Is Seidl's plan optimal for three electrons with a softened Coulomb repulsion?

On a continuous line, the unit cells from x = 0 to 7 have constant densities ρ = A 0.4, B 0.6, C 0.4, D 0.3, E 0.35, F 0.7, G 0.25. Pairs at distance d repel with w = 1/√(d² + 16). V is the least mean repulsion of any plan, a joint distribution of the 3 positions with density ρ.

Bounds on V are rounded outwards (lower ones down, upper ones up), and percentages come from the printed numbers. Numbers after “at least” are rounded down, and those after “within” up, as is the constant κ.

With ∫xρ = 10.2 and ∫x²ρ = 46.70, the mean d² of a pair is at most (46.70 − 104.04/3) ≈ 12.0, which would need a fixed centre of mass. As w is falling and convex in d², V ≥ 0.566.

The running totals of ρ are 0.4, 1, 1.4, 1.7, 2.05, 2.75, 3. Seidl's plan puts particles where they reach t, t + 1 and t + 2, for t uniform in (0, 1), moving linearly through
t | positions | repulsion, at the unrounded positions
0 | 0, 2, 4.86 | 0.586
0.05 | 0.13, 2.13, 5 | 0.585
0.4 | 1, 3, 5.5 | 0.602
0.7 | 1.5, 4, 5.93 | 0.605
0.75 | 1.58, 4.14, 6 | 0.605
1 | 2, 4.86, 7 | 0.580
Integrating over t gives V ≤ 0.5963616. The plan would be optimal if w were convex in d, but w is concave below d ≈ 2.83. The tangent at d = 5.09 stays under w down to 0, and using it on that stretch makes w convex and gives V ≥ 0.5764964. The two differ because neighbours come within 1.86.

A plan on cell centres becomes a continuous one, with the same distances, when all particles slide together across their cells. This one gives V ≤ 0.5936:
probability | cells | d | repulsion, rounded
0.3 | ADF | 3, 5, 2 | 0.2000 + 0.1562 + 0.2236 = 0.5798
0.05 | AEE | 4, 4, 0 | 0.1768 + 0.1768 + 0.2500 = 0.6036
0.05 | AEF | 4, 5, 1 | 0.1768 + 0.1562 + 0.2425 = 0.5755
0.15 | BCF | 1, 4, 3 | 0.2425 + 0.1768 + 0.2000 = 0.6193
0.25 | BCG | 1, 5, 4 | 0.2425 + 0.1562 + 0.1768 = 0.5755
0.2 | BEF | 3, 4, 1 | 0.2000 + 0.1768 + 0.2425 = 0.6193

For a lower bound, take any plan and round each coordinate up or down at random, independently and without bias, to a mesh of spacing h. That adds a variance of h²/6 on average, so if w″ ≤ κ the repulsion rises by at most κh²/6 for each pair, or κh²/2 in all. Here w″ peaks at d² = 24, and κ = 0.00317 suffices. Whatever the plan, each cell's weight goes equally to its ends, giving node occupations m. So for any potential u on the nodes, the rounded plan costs at least the mesh bound, Σmu + min(repulsion − Σu), minimized over all their configurations. For h = 1, with an optimal u rounded:
x = 0, 1, 2, 3, 4, 5, 6, 7: m = 0.2, 0.5, 0.5, 0.35, 0.325, 0.525, 0.475, 0.125; u = 0.0026, 0.0464, 0.0834, 0.0965, 0.0965, 0.0807, 0.0412, 0
Rounded down, Σmu is 0.19249 and the minimum is 0.39554, with particles at 2, 2 and 7.

Finer meshes, with upper bounds from sliding plans across cells of side h (the best of which stands for V in gap/V), give
h | nodes | mesh bound | κh²/2, rounded up | V ≥ | V ≤ | gap/V | time
1 | 8 | 0.5880 | 0.0016 | 0.5864 | 0.5936 | 1.2% | 0.01 s
1/2 | 15 | 0.58998 | 0.00040 | 0.58958 | 0.59132 | 0.29% | 0.01 s
1/4 | 29 | 0.59049 | 0.00010 | 0.59039 | 0.59082 | 0.073% | 0.02 s
1/8 | 57 | 0.590628 | 0.000025 | 0.590603 | 0.590711 | 0.018% | 0.05 s
1/16 | 113 | 0.5906615 | 0.0000062 | 0.5906553 | 0.5906819 | 0.0045% | 0.1 s
1/32 | 225 | 0.5906696 | 0.0000016 | 0.5906680 | 0.5906747 | 0.0011% | 0.9 s

In the finest mesh plan, particles can coincide, and the centre of mass has variance 0.031, against 0.42 in Seidl's. A particle's mean distance to its nearest neighbour, by its cell, is (uncertified)
cell | A | B | C | D | E | F | G
Seidl's plan | 2.00 | 2.46 | 2.00 | 2.10 | 2.11 | 2.43 | 2.00
mesh plan | 3.71 | 1.32 | 0.85 | 1.84 | 0.63 | 1.95 | 3.89

The best of these bounds are 0.5906680 ≤ V ≤ 0.5906747, so Seidl's plan is too high by at least 0.96%. Changing the range in w = 1/√(d² + s), and taking the better of the mesh h = 1/16 and the bounds from Seidl's plan:
s | V ≥ | V ≤ | Seidl's plan | which is
1 | 1.0156 | 1.0157 | 1.0157 | optimal, as the tangent at d = 1.28 leaves w unchanged at all its distances
6.25 | 0.77730 | 0.77737 | 0.77894 | too high by at least 0.20%
42.25 | 0.41148 | 0.41150 | 0.41511 | too high by at least 0.87%
144 | 0.240483 | 0.240486 | 0.241373 | too high by at least 0.36%